Ground state of a quantum graph with one independent loop and six Dirichlet ends

The wires are AB, BC, CD, CE, DF, EG, GH, GI, HJ, HK, IM, JL, JM, LN, BO, DO, EO, IO, LO, MO of length 1. On each, the Hamiltonian is −d²/dx². At an end marked O, ψ = 0. At the vertices A to N, ψ is continuous and its outgoing slopes add up to zero. Bound the lowest level λ₁.

Bounds are rounded outwards (lower ones down, upper ones up), and the tabulated energies are rounded up. Gaps come from the printed bounds.

The total length is 20, and cutting AB, DF, HK or LN would isolate a part from O, so rearrangement onto an interval with one free end gives λ₁ ≥ π²/1600 ≥ 0.00616.

The torsion function w solves −w″ = 1. Its vertex values, named after the vertices, obey Σ(own − neighbour's)/ℓ = Σℓ/2, summed over a vertex's wires, of lengths ℓ:

2A − 2B = 1
−2A + 6B − 2C = 3
−2B + 6C − 2D − 2E = 3
−2C + 6D − 2F = 3
−2C + 6E − 2G = 3
−2D + 2F = 1
−2E + 6G − 2H − 2I = 3
−2G + 6H − 2J − 2K = 3
−2G + 6I − 2M = 3
−2H + 6J − 2L − 2M = 3
−2H + 2K = 1
−2J + 6L − 2N = 3
−2I − 2J + 6M = 3
−2L + 2N = 1

So (A, B, C, D, E, F, G, H, I, J, K, L, M, N) = (1203, 1010, 1248, 1010, 1145, 1203, 1608, 2004, 1096, 1628, 2197, 1200, 1101, 1393)/386.

wire | ℓ | w, with x from the first end | maximum | ∫w | ∫w²
AB | 1 | 1203/386 − x²/2 | 3.117 at A | 2.9499 | 8.72
BC | 1 | 505/193 + 431x/386 − x²/2 | 3.233 at C | 3.0082 | 9.08
CD | 1 | 624/193 − 45x/386 − x²/2 | 3.233 at C | 3.0082 | 9.08
CE | 1 | 624/193 + 45x/193 − x²/2 | 3.260 at x = 45/193 | 3.1831 | 10.14
DF | 1 | 505/193 + x − x²/2 | 3.117 at F | 2.9499 | 8.72
EG | 1 | 1145/386 + 328x/193 − x²/2 | 4.166 at G | 3.6494 | 13.44
GH | 1 | 804/193 + 589x/386 − x²/2 | 5.192 at H | 4.7621 | 22.77
GI | 1 | 804/193 − 319x/386 − x²/2 | 4.166 at G | 3.5859 | 13.01
HJ | 1 | 1002/193 − 183x/386 − x²/2 | 5.192 at H | 4.7880 | 23.01
HK | 1 | 1002/193 + x − x²/2 | 5.692 at K | 5.5250 | 30.55
IM | 1 | 548/193 + 99x/193 − x²/2 | 2.971 at x = 99/193 | 2.9292 | 8.58
JL | 1 | 814/193 − 235x/386 − x²/2 | 4.218 at J | 3.7465 | 14.14
JM | 1 | 814/193 − 167x/193 − x²/2 | 4.218 at J | 3.6183 | 13.25
LN | 1 | 600/193 + x − x²/2 | 3.609 at N | 3.4421 | 11.87
BO | 1 | 505/193 − 817x/386 − x²/2 | 2.617 at B | 1.3916 | 2.51
DO | 1 | 505/193 − 817x/386 − x²/2 | 2.617 at D | 1.3916 | 2.51
EO | 1 | 1145/386 − 476x/193 − x²/2 | 2.966 at E | 1.5665 | 3.19
IO | 1 | 548/193 − 903x/386 − x²/2 | 2.839 at I | 1.5030 | 2.93
LO | 1 | 600/193 − 1007x/386 − x²/2 | 3.109 at L | 1.6377 | 3.49
MO | 1 | 1101/386 − 454x/193 − x²/2 | 2.852 at M | 1.5095 | 2.96

For a positive function, the least value of −w″/w is a lower bound (Barta), so λ₁ ≥ 1/max w ≥ 0.1756. As a trial state, w gives λ₁ ≤ ∫w/∫w² ≈ 60.146/213.95, at most 0.2812.

Grounding one more vertex (ψ = 0 there) gives a lowest level of at most λ₂. The new torsion function peaks at 5.604 for A, 5.506 for B, 5.211 for C, 5.506 for D, 4.602 for E, 5.604 for F, 73/26 for G, 2.869 for H, 131/30 for I, 2.964 for J, 2.982 for K, 4.576 for L, 4.345 for M and 5.168 for N. With G grounded it has A = 27/10, B = 11/5, C = 12/5, D = 11/5, E = 13/10, F = 27/10, H = 30/13, I = 14/13, J = 34/13, K = 73/26, L = 30/13, M = 45/26, N = 73/26 and peaks at K and at N, so Barta gives λ₂ ≥ 0.356.

With more digits, the energy of w is 60.1459/213.945 ≈ 0.28113, and its variance is 20/213.945 − 0.28113² ≈ 0.01445. Temple's bound is 0.28113 − 0.01445/(0.356 − 0.28113), so λ₁ ≥ 0.0881, no better than Barta's 0.1756. Each further step solves −v″ = w and replaces w by v. The table gives its energy and variance, and Temple's bound both with λ₂ ≥ 0.356 and with λ₂ ≥ 0.459, which an exact count of levels proves.

step | upper | variance | lower, with 0.356 | with 0.459 | smaller gap/upper | time so far
1 | 0.28113 | 0.01445 | 0.0881 | 0.1998 | 29% | <1 ms
2 | 0.269483 | 0.000945 | 0.2585 | 0.2644 | 1.9% | 3 ms
3 | 0.2667 | 0.00027 | 0.2636 | 0.2652 | 0.56% | 6 ms
4 | 0.26578565 | 8.5313×10⁻⁵ | 0.26483 | 0.26534 | 0.17% | 9 ms

With the bound on λ₂ at 1.73 times the last energy, this converges slowly. On a wire of length ℓ, a solution of energy k² is fixed by its end values, which allows an exact count. The number of levels below k² is Σ⌊kℓ/π⌋ plus the number of negative Gaussian pivots of the vertex matrix with diagonal Σ cot kℓ and off-diagonals −1/sin kℓ.

Here every kℓ is below π, so only the pivots count.

k | pivots, A to N | count
0.5151 | 1.77, 2.97, 3.91, 4.25, 3.98, 0.732, 4.18, 4.31, 4.09, 4.29, 0.521, 3.90, 1.19, 0.00068 | 0
0.5152 | 1.77, 2.97, 3.91, 4.24, 3.98, 0.732, 4.17, 4.31, 4.09, 4.29, 0.521, 3.90, 1.19, −0.0024 | 1

The count alone gives 0.26532 ≤ λ₁ ≤ 0.26544. The iteration's best lower bound is sharper, so in all 0.26534 ≤ λ₁ ≤ 0.26544.